Sharing out the kinetic energy in H₆⁵⁺ as a piece of the body-centred cubic lattice

Nuclei 1–6, each of charge 1, are fixed at (0,2,2), (1,1,1), (2,0,0), (2,0,2), (3,1,1) and (4,2,2), in units of 1/√3. An electron in ℝ³, at distances r₁, …, r₆ from them, has H = −½Δ − 1/r₁ − … − 1/r₆ in atomic units. How well do fragments of fewer than 6 nuclei bound its ground energy E from below?

Bounds are rounded outwards (lower ones down, upper ones up). Gaps, and the percentages of them closed, come from the printed bounds.

The point group Cs makes the sites within {1,6} and {2,5} equivalent. The distances are
site | to 1 | to 2 | to 3 | to 4 | to 5 | to 6
1 | 0 | 1 | 2 | 1.63 | 1.91 | 2.31
2 | 1 | 0 | 1 | 1 | 1.15 | 1.91
3 | 2 | 1 | 0 | 1.15 | 1 | 2
4 | 1.63 | 1 | 1.15 | 0 | 1 | 1.63

If H is an average of Hamiltonians with charges on fewer sites, E is at least the average of their ground energies, since H's ground state is a trial state for each of these fragments. If each fragment's weight is shared among its images under Cs, it's enough to match the total charges 2 on {1,6}, 2 on {2,5}, 1 on {3} and 1 on {4}. Single atoms do best with charge 6 each and the weights 1/3, 1/3, 1/6 and 1/6, which gives E ≥ −18. For more sites, a search with linear programs picks weights, and charges in steps of 0.5. Beyond pairs it skips some sets of sites, favouring the most spread out. Pairs are certified in spheroidal coordinates, larger fragments by Birman–Schwinger.

With nearest-neighbour pairs:
−½Δ − 4/r₁ − 2/r₂ (sites 1 apart) ≥ −10.049, weight 1/2
−½Δ − 2/r₂ − 4/r₃ (sites 1 apart) ≥ −10.049, weight 1/4
−½Δ − 2/r₂ − 4/r₄ (sites 1 apart) ≥ −10.049, weight 1/4
The charges add up: (1/2)(4) = 2 on {1,6}; (1/2)(2) + (1/4)(2) + (1/4)(2) = 2 on {2,5}; (1/4)(4) = 1 on {3}; (1/4)(4) = 1 on {4}. So E ≥ −(1/2)(10.049) − (1/4)(10.049) − (1/4)(10.049) ≥ −10.049.

With all pairs:
−½Δ − 3/r₁ − 3/r₅ (sites 1.91 apart) ≥ −6.197, weight 2/3
−½Δ − 3/r₃ − 3/r₄ (sites 1.15 apart) ≥ −7.657, weight 1/3
The charges add up: (2/3)(3) = 2 on {1,6}; (2/3)(3) = 2 on {2,5}; (1/3)(3) = 1 on {3}; (1/3)(3) = 1 on {4}. So E ≥ −(2/3)(6.197) − (1/3)(7.657) ≥ −6.684.

With triples:
−½Δ − 2.5/r₁ − 2/r₃ − 2/r₄ (sites 2, 1.63, 1.15 apart) ≥ −5.766, weight 3/44
−½Δ − 2/r₁ − 1.5/r₃ − 1.5/r₅ (sites 2, 1.91, 1 apart) ≥ −3.973, weight 1/11
−½Δ − 2.5/r₁ − 2/r₃ − 2/r₅ ≥ −5.789, weight 4/11
−½Δ − 2.5/r₁ − 2/r₄ − 2/r₅ (sites 1.63, 1.91, 1 apart) ≥ −5.999, weight 13/44
−½Δ − 1.5/r₂ − 1.5/r₄ − 1.5/r₅ (sites 1, 1.15, 1 apart) ≥ −4.468, weight 2/11
The charges add up: (3/44)(2.5) + (1/11)(2) + (4/11)(2.5) + (13/44)(2.5) = 2 on {1,6}; (1/11)(1.5) + (4/11)(2) + (13/44)(2) + (2/11)(3) = 2 on {2,5}; (3/44)(2) + (1/11)(1.5) + (4/11)(2) = 1 on {3}; (3/44)(2) + (13/44)(2) + (2/11)(1.5) = 1 on {4}. So E ≥ −(3/44)(5.766) − (1/11)(3.973) − (4/11)(5.789) − (13/44)(5.999) − (2/11)(4.468) ≥ −5.445.

With quadruples:
−½Δ − 1.5/r₁ − 1/r₂ − 1/r₃ − 1.5/r₅ (sites 1, 2, 1.91, 1, 1.15, 1 apart) ≥ −4.169, weight 1/22
−½Δ − 1.5/r₁ − 1/r₂ − 1/r₄ − 1.5/r₅ (sites 1, 1.63, 1.91, 1, 1.15, 1 apart) ≥ −4.250, weight 1/22
−½Δ − 1.5/r₁ − 1.5/r₂ − 1/r₄ − 2/r₅ ≥ −5.632, weight 3/11
−½Δ − 2/r₁ − 1.5/r₃ − 1/r₄ − 1.5/r₅ (sites 2, 1.63, 1.91, 1.15, 1, 1 apart) ≥ −5.013, weight 6/11
−½Δ − 2/r₁ − 1.5/r₃ − 1.5/r₄ − 2/r₆ (sites 2, 1.63, 2.31, 1.15, 2, 1.63 apart) ≥ −5.224, weight 1/11
The charges add up: (1/22)(1.5) + (1/22)(1.5) + (3/11)(1.5) + (6/11)(2) + (1/11)(4) = 2 on {1,6}; (1/22)(2.5) + (1/22)(2.5) + (3/11)(3.5) + (6/11)(1.5) = 2 on {2,5}; (1/22)(1) + (6/11)(1.5) + (1/11)(1.5) = 1 on {3}; (1/22)(1) + (3/11)(1) + (6/11)(1) + (1/11)(1.5) = 1 on {4}. So E ≥ −(1/22)(4.169) − (1/22)(4.250) − (3/11)(5.632) − (6/11)(5.013) − (1/11)(5.224) ≥ −5.128.

All 6 nuclei together, with 10 Sturmian shells each, give −4.9102 ≤ E ≤ −4.9047 in 2.3 s. Gaps are measured from −4.9047.
fragments | site sets tried | lower | gap/(−E) | previous gap closed | added time
atoms | 4 | −18 | 267% | – | –
nearest-neighbour pairs | 3 | −10.049 | 105% | 61% | 0.3 s
all pairs | 9 | −6.684 | 36% | 65% | 0.3 s
triples | 9 | −5.445 | 11% | 70% | 17 s
quadruples | 7 | −5.128 | 4.6% | 59% | 24 s

By weight, the chosen pairs are 1.66 apart, against 1.45 over all 15 pairs. Searching again without one pair and its equivalents takes −6.684 to −6.780 for {1,5} and −6.780 for {3,4}. The pair bound lets each fragment choose its own state, with these uncertified moments:
state | ⟨−½Δ⟩ | ⟨1/r⟩ at 1,6 | ⟨1/r⟩ at 2,5 | ⟨1/r⟩ at 3 | ⟨1/r⟩ at 4
{1,5}, charges 3, 3 | 4.09 | 1.71 | 1.71 | – | –
{3,4}, charges 3, 3 | 4.05 | – | – | 1.95 | 1.95
all 6 | 1.5 | 0.706 | 1.30 | 1.12 | 1.24
On average they pay 4.08 of kinetic energy for 10.8 of attraction, where the real state pays 1.5 for 6.4.

The nuclei repel by at least 11.43, so the −10.049 from nearest-neighbour pairs, unlike the atoms' bound, puts this geometry above −0.5, the energy of hydrogen and 5 distant bare nuclei.